Stability against breakup of an exciton on a neutral donor with hole mass 1 and electron mass 20 in a plane

Four point charges move in a continuous plane, with H = Σ pᵢ²/2mᵢ + Σᵢ<ⱼ qᵢqⱼ/rᵢⱼ and ħ = 1. Particles 1 to 4 have charges +1, −1, −1, +1 and masses ∞, 20, 20, 1. E is the bottom of the spectrum, with identical particles symmetric in space. Labels such as 12 name groups of particles. Is there a bound state, and by how much?

All bounds are rounded outwards (lower ones down, upper ones up), with T and the required −V rounded up. Percentages come from the printed numbers and, except the first trial function's, are rounded down.

By the HVZ theorem the continuum starts at the lowest breakup into two fragments. A trial energy proves binding only against lower bounds on those. A fragment with no attraction counts as 0, and a pair with attraction −g/r and ν = 1/mᵢ + 1/mⱼ has −2g²/ν. Triples are bounded below by a verified local energy (Barta) or by their pairs. Upper bounds come from Gaussians or from their own breakups. Rounded outwards:
12, 13: g = 1, ν = 0.05, energy −40
24, 34: g = 1, ν = 1.05, energy [−1.905, −1.904]
123: [−45.121, −44.804], at least 12% below its pair 12
124, 134: [−40.059, −40.000], not shown to be below its pair 12
234: [−2.401, −2.389], at least 25% below its pair 24

The breakups, up to symmetry, are:
fragments | their charges | energy
123 + 4 | −1, +1 | [−45.121, −44.804]
12 + 34 | 0, 0 | [−41.905, −41.904]
124 + 3 | +1, −1 | [−40.059, −40.000]
234 + 1 | −1, +1 | [−2.401, −2.389]
14 + 23 | +2, −2 | 0
The lowest is 123 + 4. If the lowest breakup has oppositely charged fragments, their 1/r tail binds them. So it's enough to get below the breakups whose fragments aren't oppositely charged, which lie at or above −41.905 (12 + 34). The fragments 123 + 4 already do, so the system is bound whatever a trial function gives.

A first trial function is exp(−Σ aᵢⱼrᵢⱼ²), with a₁₂ = a₁₃ = 260, a₂₄ = a₃₄ = 0.72 and the rest zero. Its kinetic energy is Σaν ≈ (2 × 260 × 0.05 + 2 × 0.72 × 1.05) ≈ 27.5. Each ⟨1/r⟩ is √(2π/Ω), where Ω is the pair's resistance in a network of conductances aᵢⱼ: Ω₁₂ = Ω₁₃ = 0.003841, Ω₁₄ = 0.6964, Ω₂₃ = 0.007671, Ω₂₄ = Ω₃₄ = 0.6964. The potential energy is −2 × 40.45 + 3.004 + 28.62 − 2 × 3.004 ≈ −55.3. The total, about −27.8, is 38% short of −45.121.

Sums of such Gaussians, symmetrized and with every aᵢⱼ locally optimized as a random search adds terms, under a growing cap on their widths, give in ball arithmetic the upper bounds U. Margins are relative, and rounded down.
Gaussians | U | margin below −45.121 | below −44.804 (no proof) | seconds
1 | −36.2 | −19.8% | −19.3% | 0.02
3 | −44.5 | −1.38% | −0.679% | 0.09
8 | −46.1 | 2.16% | 2.89% | 0.4
20 | −46.647 | 3.38% | 4.11% | 1.3
60 | −46.751 | 3.61% | 4.34% | 3.2
200 | −46.759 | 3.63% | 4.36% | 13

U first passes −45.121 with eight Gaussians. The system is bound, by at least 1.63. A separate splitting of H into triples gives E ≥ −48.60, so the binding energy is at most 3.80.

In the last trial state (⟨1/r⟩ is rounded so as to raise the energy, and ⟨r⟩ is uncertified):
pairs | qᵢqⱼ | ⟨1/r⟩ | ⟨r⟩ | ⟨r⟩ of the pair alone
12, 13 | −1 | 56.660 | 0.0428 | 0.0250
14 | +1 | 3.7802 | 0.512 | –
23 | +1 | 23.670 | 0.0697 | –
24, 34 | −1 | 3.8233 | 0.513 | 0.525
Its potential energy is thus V ≤ −93.516, and its kinetic energy is found to be T ≤ 448.69/m₂ + 448.69/m₃ + 1.8905/m₄. For other masses the same state, best dilated, gives E ≤ −V²/(4T). That proves binding if it's below each breakup whose fragments don't have opposite charges, since a 1/r tail binds any that do. For example:
change | T | E ≤ | those breakups ≥ | verdict
m₂ × 0.5 | 69.194 | −31.59 | −41.82 (13 + 24) | undecided
m₂ × 0.9 | 49.253 | −44.38 | −41.90 (13 + 24) | bound
m₂ × 1.1 | 44.720 | −48.88 | −45.91 (12 + 34) | bound
m₂ × 2 | 35.543 | −61.51 | −81.91 (12 + 34) | undecided
m₄ × 0.5 | 48.650 | −44.93 | −40.98 (12 + 34) | bound
m₄ × 0.9 | 46.970 | −46.54 | −41.73 (12 + 34) | bound
m₄ × 1.1 | 46.588 | −46.92 | −42.09 (12 + 34) | bound
m₄ × 2 | 45.815 | −47.72 | −43.64 (12 + 34) | bound
m₂ and m₃ × 0.5 | 91.629 | −23.86 | −21.82 (12 + 34) | bound
m₂ and m₃ × 0.9 | 51.745 | −42.25 | −37.90 (12 + 34) | bound
m₂ and m₃ × 1.1 | 42.681 | −51.22 | −45.92 (12 + 34) | bound
m₂ and m₃ × 2 | 24.325 | −89.87 | −81.96 (12 + 34) | bound
At the original masses it's enough that −V ≥ 91.867 > √(4 × 46.760 × 45.121). The repulsions add up to at most 27.46 and can only raise thresholds, so they could all be 6.0% stronger.